Bounds on the charge gap of an acyclic C₉H₁₁ radical in the extended Hubbard model

The molecule is C₉H₁₁, with the SMILES [CH2]C=CC(C=C)=CC=C. Its nine carbons, numbered in that order, have one π orbital each, and the eight bonds are 1–2–3–4–5–6, 7–8–9 and 4–7. The Hamiltonian is H = −t Σ hᵢⱼ + U Σ nᵢ↑nᵢ↓ + V Σ (nᵢ − 1)(nⱼ − 1), where hᵢⱼ = Σσ (c†ᵢσ cⱼσ + h.c.) hops along a bond. Here t = 1, U = 6 and V = 1 on the bonds, so energies are in units of t.

E(N) is the lowest energy of this finite lattice model with N π electrons and any spin. We bound Δ = E(10) + E(8) − 2E(9), the model's ionization energy less its electron affinity.

Bounds are rounded outwards (lower ones down, upper ones up). Differences and percentages come from the printed numbers.

The Hückel levels are ±2.053, ±1.414, ±1.209, ±0.570 and 0, so nine free electrons leave an open shell, with one in the orbital at 0. Atom by atom, the frontier orbital is (0.50, 0, −0.50, 0, 0, 0, 0.50, 0, −0.50) at 0. The interaction alone is least for occupations such as 111111110, 111111111 and 211111111, with 8, 9 and 10 electrons. The graph is bipartite, so particle–hole symmetry gives E(10) = E(8) + 6.

energy | N = 8 | N = 9 | N = 10 | second difference
free electrons | −10.492 | −10.492 | −10.492 | 0.000
least interaction energy | 0 | 0 | 6 | 6
best determinant found (upper bounds) | −4.070 | −3.052 | 1.930 | 3.964
Lanczos vector (upper bounds) | −5.363 | −3.953 | 0.637 | 3.180

The Lanczos vectors have spins 0, 1/2 and 0. To prove Δ > 0, lower bounds on E(8) and E(10) must add up to more than 2×(−3.953) = −7.906. For each N we minimize ⟨H⟩ over moments for which ⟨A†B⟩ is a positive semidefinite matrix and ⟨A†(Σnᵢ − N)⟩ = 0, averaging over the symmetry (1↔9, 2↔8, 3↔7), and verify the dual solution in interval arithmetic. For N = 9 every multiplet has a member with total Sᶻ = ½, so that is fixed too. Rung 0 draws A and B from 1, cᵢσ, nᵢ, nᵢ↑nᵢ↓, cᵢ↑cᵢ↓ and the spins Sᵢ, and each later rung adds a family, all together with adjoints, spin-rotated images and i ↔ j.

rung | added | most moments | seconds | E(8) ≥ | E(9) ≥ | E(10) ≥ | Δ ≥ | Δ ≤
0 | – | 177 | 0.4 | −11.046 | −10.492 | −5.046 | −8.186 | 16.258
1 | nᵢ↓cᵢ↑ on the 9 atoms | 237 | 0.4 | −7.377 | −5.232 | −1.377 | −0.848 | 5.738
2 | c†c and cc on all 36 pairs (the D, Q and G conditions) | 1473 | 19 | −6.025 | −4.234 | −0.025 | 1.856 | 3.742
3 | Sᶻᵢcⱼ↑ + S⁻ᵢcⱼ↓ on the 8 bonds | 1587 | 19 | −5.960 | −4.138 | 0.040 | 1.986 | 3.550
4 | nᵢcⱼ↑ on the 8 bonds | 1790 | 24 | −5.802 | −4.104 | 0.198 | 2.302 | 3.482
5 | c†ⱼ↓cᵢ↑cᵢ↓ on the 8 bonds | 2073 | 30 | −5.654 | −4.067 | 0.346 | 2.598 | 3.408
6 | Sᶻᵢcₖ↑ + S⁻ᵢcₖ↓ on the 8 pairs i, k two bonds apart | 2440 | 46 | −5.568 | −4.043 | 0.432 | 2.770 | 3.360

Rung 2 is the first to prove Δ > 0. By the last, nine electrons are favoured over both 8 and 10 for every chemical potential between −3.953 + 5.568 = 1.615 and 0.432 + 3.953 = 4.385. Rung 2 shows that the determinants' 3.964 is too high. The last brackets on the three energies are 0.205, 0.090 and 0.205 wide, which makes that on Δ 0.590 wide, or 19% of the trial states' |Δ|.

Rung 6 gives these bounds when it is told less about the sector.

rung 6 with | E(8) ≥ | E(9) ≥ | E(10) ≥ | Δ ≥ | Δ ≤
no condition on Sᶻ | −5.568 | −4.060 | 0.432 | 2.770 | 3.394
only ⟨Σnᵢ⟩ = N | −5.568 | −4.061 | 0.432 | 2.770 | 3.396

These are some of the last rung's uncertified moments, with the symmetry-averaged trial states' in brackets.

moment | N = 8 | N = 9 | N = 10
⟨n₁⟩ | 0.913 (0.916) | 1.000 (1.000) | 1.087 (1.084)
⟨n₂⟩ | 0.905 (0.914) | 1.000 (1.000) | 1.095 (1.086)
⟨n₃⟩ | 0.829 (0.808) | 1.000 (1.000) | 1.171 (1.192)
⟨n₄⟩ | 0.827 (0.823) | 1.000 (1.000) | 1.173 (1.177)
⟨n₅⟩ | 0.936 (0.953) | 1.000 (1.000) | 1.064 (1.047)
⟨n₆⟩ | 0.943 (0.947) | 1.000 (1.000) | 1.057 (1.052)
Σ⟨nᵢ↑nᵢ↓⟩ | 0.483 (0.502) | 0.603 (0.598) | 1.483 (1.502)

For other values of V rung 6 gives:

V | E(8) | E(9) | E(10) | Δ ≥ | trial Δ | Δ ≤
0 | [−5.027, −4.876] | [−3.530, −3.451] | [0.973, 1.124] | 2.848 | 3.150 | 3.308
0.75 | [−5.407, −5.224] | [−3.900, −3.815] | [0.593, 0.776] | 2.816 | 3.182 | 3.352
1.5 | [−5.956, −5.689] | [−4.363, −4.257] | [0.044, 0.311] | 2.602 | 3.136 | 3.348
3 | [−7.936, −7.477] | [−5.815, −5.567] | [−1.936, −1.477] | 1.262 | 2.180 | 2.676
6 | [−25.641, −25.637] | [−20.366, −19.644] | [−19.641, −19.637] | −5.994 | −5.986 | −4.542